Lower bounds from smaller clusters, for charges (+6, −1, −2, −3) of masses (3, 2, 1.5, 1) in a plane

Four point charges move in a continuous plane, with H = Σ pᵢ²/2mᵢ + Σᵢ<ⱼ qᵢqⱼ/rᵢⱼ and ħ = 1. Particles 1 to 4 have charges +6, −1, −2, −3 and masses 3, 2, 1.5, 1. E is the bottom of the spectrum, at zero total momentum. Labels such as 12 name groups of particles. Bound E by splitting H.

Bounds are rounded outwards (lower ones down, upper ones up). Gaps, and percentages of them, come from the printed numbers.

If H is split into pieces, E is at least the sum of their ground energies. An attraction −g/r with kinetic energy νk²/2, where the momentum k is conjugate to the separation, has the ground energy −2g²/ν. An isolated pair has ν = 1/mᵢ + 1/mⱼ:
attracting pairs | g | ν | energy alone
12 | 6 | 5/6 | −86.4
13 | 12 | 1 | −288
14 | 18 | 4/3 | −486

Drop the repulsions (23, 24, 34) and divide each particle's kinetic energy equally among its attractions. Rounded down, the pairs get ν₁₂ = 11/18; ν₁₃ = 7/9; ν₁₄ = 10/9, so E ≥ −2[36/(11/18) + 144/(7/9) + 324/(10/9)] ≥ −1071.4. Better, particle 1 gives 0.4 to 13 and 0.6 to 14. Then ν₁₂ = 0.5; ν₁₃ = 0.8; ν₁₄ = 1.2, and E ≥ −2[36/0.5 + 144/0.8 + 324/1.2] = −1044.0.

At zero total momentum p₁ can be eliminated, and any combination Σcₙpₙ with cⱼ − cᵢ = 1 (and c₁ = 0) is conjugate to the separation of i and j. A semidefinite program picks
k₁₂ = p₂ + 0.099p₃ + 0.069p₄, ν₁₂ = 0.732
k₁₃ = 0.23p₂ + p₃ + 0.129p₄, ν₁₃ = 0.96
k₁₄ = 0.193p₂ + 0.155p₃ + p₄, ν₁₄ = 1.312
To three decimals, Σνk² is 0.832p₂² + 0.999p₃² + 1.331p₄² + 0.665p₂·p₃ + 0.664p₂·p₄ + 0.664p₃·p₄, and twice the kinetic energy is 0.833p₂² + p₃² + 1.333p₄² + 0.667p₂·p₃ + 0.667p₂·p₄ + 0.667p₃·p₄. Unrounded, the latter minus the former is positive semidefinite. So E ≥ −2[36/0.732 + 144/0.96 + 324/1.312] ≥ −892.3.

A triple can also keep part of a repulsion. Each takes a positive part of the kinetic form, which fixes its three ν (rounded here, with their shares of the isolated values; the rest of each is spent in triples that lack that pair). Its energy is at least inf (hφ)/φ for its Hamiltonian h and any φ > 0 (Barta). Here log φ is a polynomial of 255 terms in compactified distances, and Bernstein expansions verify the infimum. With optimized shares:
123: potential −2.46/r₁₂ − 2.04/r₁₃ + 2/r₂₃, with ν₁₂ = 0.3533 (42%), ν₁₃ = 0.1924 (19%), ν₂₃ = 0.2812 (24%). Its pair 13 alone would have −43.26, and the triple is above −48.05.
124: potential −3.54/r₁₂ − 4.14/r₁₄ + 3/r₂₄, with ν₁₂ = 0.4272 (51%), ν₁₄ = 0.3179 (24%), ν₂₄ = 0.4469 (30%). Its pair 14 alone would have −107.8, and the triple is above −113.54.
134: potential −9.96/r₁₃ − 13.86/r₁₄ + 6/r₃₄, with ν₁₃ = 0.8058 (81%), ν₁₄ = 1.0151 (76%), ν₃₄ = 1.2143 (73%). Its pair 14 alone would have −378.5, and the triple is above −468.74.
So E ≥ −48.05 − 113.54 − 468.74 ≥ −630.4.

From above, 200 correlated Gaussians give E ≤ −622.3, in ball arithmetic. Relative to that energy:
pieces | E ≥ | gap | seconds
pairs, equal shares | −1071.4 | 72% | –
pairs, tuned shares | −1044.0 | 68% | –
pairs, mixed momenta | −892.3 | 43% | 0.03
triples | −630.4 | 1.3% | 110
Thus −630.4 ≤ E ≤ −622.3, from the row for triples. Triples close 97% of the gap that pairs leave.

The rest is uncertified. The triples' own trial energies add up to −626.6, so up to about 47% of their gap comes from bounding them, and the rest from the splitting. With the repulsions dropped, the best triples would give about −886. In the Gaussian state the repulsion is 20.4 (23), 32.1 (24) and 143 (34), or 72% of the pairs' gap of 270.0. Each triple's mean in that state exceeds its bound. The last column is the loss, relative to |E|, of the best splitting without that triple and its copies.
triple | mean | excess, over all copies | loss without it
123 | −45.95 | 2.10 | 4.3%
124 | −110.71 | 2.83 | 7.7%
134 | −465.69 | 3.05 | 27%

The relaxations' optimal ⟨1/r⟩, beside the Gaussian state's:
pairs | coupling | pairs' optimum | triples' optimum | Gaussians
12 | −6 | 32.8 | 15 | 12.8
13 | −12 | 50.0 | 39 | 38.8
14 | −18 | 54.9 | 50 | 49.8
23 | +2 | dropped | 10 | 10.2
24 | +3 | dropped | 11 | 10.7
34 | +6 | dropped | 23 | 23.8